Weighted clusters for the transverse-field Ising ferromagnet on the rhombohedral lattice, J = (−1, −0.5), h = 4

Spins 1/2 with Pauli matrices X, Y, Z sit on the infinite rhombohedral lattice (triangular layers in ABC stacking). Its 3D cell has one site (A), and A(1,−1,0) is A shifted by (1,−1,0) cells. Each cell's six bonds form two symmetry classes:
class 1, J₁ = −1: A–A(1,−1,0), A–A(1,0,1), A–A(0,1,1) (in a layer, making sheets)
class 2, J₂ = −0.5: A–A(1,0,0), A–A(0,1,0), A–A(0,0,1) (between layers, making a connected net)
H = Σ J ZᵢZⱼ − h Σ Xᵢ counts each bond once, with h = 4. Bound the ground-state energy per site, e.

Bounds are rounded outwards (lower ones down, upper ones up). Gaps and percentages come from the printed numbers.

Let z₁, z₂ be the means of ⟨ZZ⟩ over each class and x that of ⟨X⟩ over the sites. Then e = −3z₁ − 1.5 z₂ − 4x. A site's X term anticommutes with its half of its bonds, of norm 4.5. Their squares add, so e ≥ −√(4² + 4.5²) ≥ −6.0208.

Any state bounds e from above. These repeat a unit along the given cell vectors, perhaps with commuting or disjoint gates on top, so that interval arithmetic can evaluate them on the infinite lattice.
optimized unit | repeated by | e ≤
one unentangled spin | (1,0,0) (0,1,0) (0,0,1) | −5.3888
one spin with 6 commuting gates exp(−iθSᶻSᶻ), one a bond, in local axes | (1,0,0) (0,1,0) (0,0,1) | −5.3935
one 14-site cluster | (2,−1,−1) (1,0,2) (0,3,1) | −5.3914
one 16-site cluster joined by four 4-site gates | (3,0,2) (1,−1,−2) (0,2,0) | −5.3926

For Anderson's cluster bound, spread one cell's total couplings, −3 for z₁, −1.5 for z₂ and −4 for x, over the matching terms in a cluster, to make an operator W. Averaged over its symmetry copies, ⟨W⟩ = e in the ground state, so e ≥ λ for its lowest eigenvalue λ. The weights can be tuned, and other terms added with weights that cancel over equivalent places, since neither changes that average. These are six of 50 clusters tried with tuned weights, each the best trade-off of bound and simplicity in its size range, except III, picked as a weaker contrast:
I, a triangle with two of its 22 neighbours: A, A(1,0,0), A(0,0,−1), A(1,−1,0), A(0,−1,−1)
II, a tetrahedron with three of its 24 neighbours: A, A(1,0,0), A(0,1,0), A(0,0,−1), A(1,1,1), A(1,−1,−1), A(−1,1,−1)
III, A with six of its twelve neighbours: A, A(1,0,0), A(−1,0,0), A(0,1,0), A(0,−1,0), A(0,0,1), A(0,0,−1)
IV, a class-1 triangle with six of its 22 neighbours: A, A(1,−1,0), A(0,−1,−1), A(1,0,0), A(0,0,−1), A(1,−1,−1), A(1,0,1), A(−1,0,−1), A(1,−2,−1)
V, a tetrahedron with six of its 24 neighbours and one further site: A, A(1,0,0), A(0,1,0), A(0,0,−1), A(1,1,0), A(1,0,−1), A(0,1,−1), A(1,1,−1), A(1,1,1), A(1,−1,−1), A(−1,1,−1)
VI, A with its twelve neighbours: A, A(1,−1,0), A(−1,1,0), A(1,0,1), A(−1,0,−1), A(0,1,1), A(0,−1,−1), A(1,0,0), A(−1,0,0), A(0,1,0), A(0,−1,0), A(0,0,1), A(0,0,−1)

The table has certified lower bounds on e, with the number of free weights in brackets. The gap is from a row's best bound to the best trial state's energy, relative to that energy's magnitude, 5.3935.
cluster | sites | bonds by class | equal weights | tuned weights | added pair terms | added three-site terms | gap | seconds
I | 5 | 4+4 | −5.5099 | −5.4751 (5) | −5.4748 (11) | −5.4740 (34) | 1.5% | 0.2
II | 7 | 9+3 | −5.5719 | −5.4241 (3) | −5.4224 (5) | −5.4222 (12) | 0.53% | 0.3
III | 7 | 6+6 | −5.4624 | −5.4595 (1) | none free | none free | 1.2% | 0.3
IV | 9 | 12+9 | −5.4616 | −5.4071 (5) | −5.4056 (11) | −5.4053 (47) | 0.22% | 2
V | 11 | 12+15 | −5.5580 | −5.4022 (9) | −5.3995 (25) | −5.3990 (122) | 0.10% | 46
VI | 13 | 18+18 | −5.4515 | −5.3978 (5) | −5.3954 (11) | not run | 0.035% | 9
On VI, tuned weights close 93% of the gap from −5.4515 and added pair terms 4.1%.

Number the sites of IV from 1 to 9. Each row's terms share its weight evenly.
for | terms | equal weight | mean in a ground state of that W | tuned weight
z₁ | 1–2, 1–3, 2–3 | −0.75 | 0.852 | −1.3
z₁ | 1–7, 1–8, 2–7, 2–9, 3–8, 3–9 | −1.5 | 0.743 | −1.3
z₁ | 4–5, 4–6, 5–6 | −0.75 | 0.784 | −0.4
z₂ | 1–4, 1–5, 2–4, 2–6, 3–5, 3–6 | −1 | 0.814 | −1.4
z₂ | 4–7, 5–8, 6–9 | −0.5 | 0.710 | −0.1
x | 1, 2, 3 | −4/3 | 0.385 | −2.4
x | 4, 5, 6 | −4/3 | 0.473 | −1
x | 7, 8, 9 | −4/3 | 0.606 | −0.6
Equal weights let x be 0.385 on site 1 but 0.606 on the equivalent site 7. Tuning gives these two terms the weights −0.80 and −0.20, and both means become 0.469 in a mixture of the tuned W's lowest states. With these rounded weights, interval Cholesky factorization proves W ≥ −5.4072, so e ≥ −5.4072. The table's −5.4071 comes from a separate certificate, with the weights tuned to seven decimals.

The best lower bound is the table's entry for VI with added pair terms, whose certificate isn't printed. So −5.3954 ≤ e ≤ −5.3935. Quantum Monte Carlo on 1000 sites at temperature 1/10 gives an uncertified −5.3925 ± 0.0016, which is 0.001 above the upper bound, but within its error of it.
uncertified mean | optimum of cluster VI | best trial state | difference × coefficient in e
z₁ | 0.7976 | 0.7997 | −0.0063
z₂ | 0.7958 | 0.7983 | −0.0038
x | 0.4523 | 0.4492 | 0.0124
The last column adds up to 0.0023, which differs from cluster VI's gap of 0.0019 as its optimum's means are only approximate.

Retuning cluster V, without added terms, at other values of h gives these bounds, beside its uncertified means:
h | e ≥ | z₁ | z₂ | x
1 | −4.5556 | 0.99 | 0.99 | 0.11
2 | −4.7229 | 0.95 | 0.95 | 0.22
3 | −5.0037 | 0.89 | 0.89 | 0.34
5 | −5.9316 | 0.65 | 0.64 | 0.60
6 | −6.6130 | 0.47 | 0.45 | 0.76
8 | −8.3284 | 0.22 | 0.19 | 0.92
Used as a trial state at another h, the original ground state has energy e + (−x)(h − 4), which can't be below that row's bound. Since e ≤ −5.3935, h = 5 gives x ≤ (−5.9316 + 5.3935)/(−1) ≤ 0.539 and h = 3 gives x ≥ (−5.0037 + 5.3935)/1 ≥ 0.389.